Frustrating spins 1/2 on a triangular cupola

All 9 sites have spin s = 1/2. H = Σ J Sᵢ·Sⱼ over 15 bonds:
J = 2 on 1–6, 2–3, 2–7, 4–5, 4–8, 6–9
J = 1 on 1–2, 3–4, 5–6
J = x on 1–7, 3–8, 5–9, 7–8, 7–9, 8–9
As x rises from 0, bound the first point x* at which the ground state's total spin changes.

Bounds are rounded outwards (lower ones down, upper ones up), and the intercepts and slopes of the states' lines are rounded up. Percentages come from the printed bounds.

Write H = A + xB. For x ≤ 0, Lieb–Mattis applies to the sublattices {1,3,5,7,8,9} and {2,4,6}, of spins 6×1/2 = 3 and 3×1/2 = 3/2, so S = 3/2. Let E be the lowest energy with S = 3/2, and F that of the other 4 sectors. Certified diagonalization (<0.1 s) gives, at x = 0:
S | multiplets | energy ≥ | slope ⟨B⟩ ≤
1/2 | 42 | −5.960 | −0.539
3/2 | 48 | −6.371 | 0.980
5/2 | 27 | −3.504 | 1.345
7/2 | 8 | −0.073 | 1.473
9/2 | 1 | 3.749 | 1.501

Split B into solvable pieces, with S(…) summing spins:
  S₇·S(1,8) ≥ −(1/2)×(1 + 1) = −1; likewise S₈·S(3,9) and S₉·S(5,7)
So B ≥ −3×1 = −3. By Weyl, F ≥ −5.96 − 3x while E's state at x = 0 gives E ≤ −6.37 + 0.98x, so x* ≥ 0.41/3.98 ≥ 0.103.

E and F are concave, so they lie above their chords and below their states' lines ⟨A⟩ + x⟨B⟩. The spin holds while one of E's lines is under F's chords, and has changed once one of F's lines is under E's chords. A coarse scan first finds the spin changed at x = 0.5, so start there.
x = 0.5: E ≥ −5.954 with line −6.285 + 0.665x, and F ≥ −6.316 (S = 1/2) with line −5.887 − 0.856x.
  −6.37 + 0.98x minus F's chord is −0.41 at 0 and 0.436 at 0.5, so x* ≥ 0.5×0.41/0.846 ≥ 0.242.
  −5.887 − 0.856x minus E's chord is 0.484 at 0 and −0.361 at 0.5, so x* ≤ 0.5×0.484/0.845 ≤ 0.287.
x = 0.26: E ≥ −6.134 with line −6.351 + 0.837x, and F ≥ −6.126 (S = 1/2) with line −5.936 − 0.726x.
  [0, 0.26] is safe: at worst, at 0.26, −6.133 < −6.126.
  −6.351 + 0.837x minus F's chord is −0.00738 at 0.26 and 0.3835 at 0.5, so x* ≥ 0.26 + 0.24×0.00738/0.39088 ≥ 0.2645.
  −5.936 − 0.726x minus E's chord is 0.00924 at 0.26 and −0.345 at 0.5, so x* ≤ 0.26 + 0.24×0.00924/0.35424 ≤ 0.2663.
x = 0.267: E ≥ −6.1282 with line −6.3503 + 0.8324x, and F ≥ −6.1305 (S = 1/2) with line −5.9352 − 0.731x.
  −6.3503 + 0.8324x minus F's chord is −0.007876 at 0.26 and 0.0024508 at 0.267, so x* ≥ 0.26 + 0.007×0.007876/0.0103268 ≥ 0.2653.
  −5.9352 − 0.731x minus E's chord is 0.00874 at 0.26 and −0.002177 at 0.267, so x* ≤ 0.26 + 0.007×0.00874/0.010917 ≤ 0.2657.

So 0.2653 ≤ x* ≤ 0.2657. The width is 0.15% of the lower end, and Weyl's bound reached 39% of that end. To first order in x, S = 1/2 would cross at (−5.96 + 6.371)/(0.98 + 0.539) ≈ 0.271. Classical spins start to cant near 0.238. Further diagonalization finds a ground state with S = 1/2 at x = 0.267, 0.5, 1, 1.5, 2, 3, 5 and 10.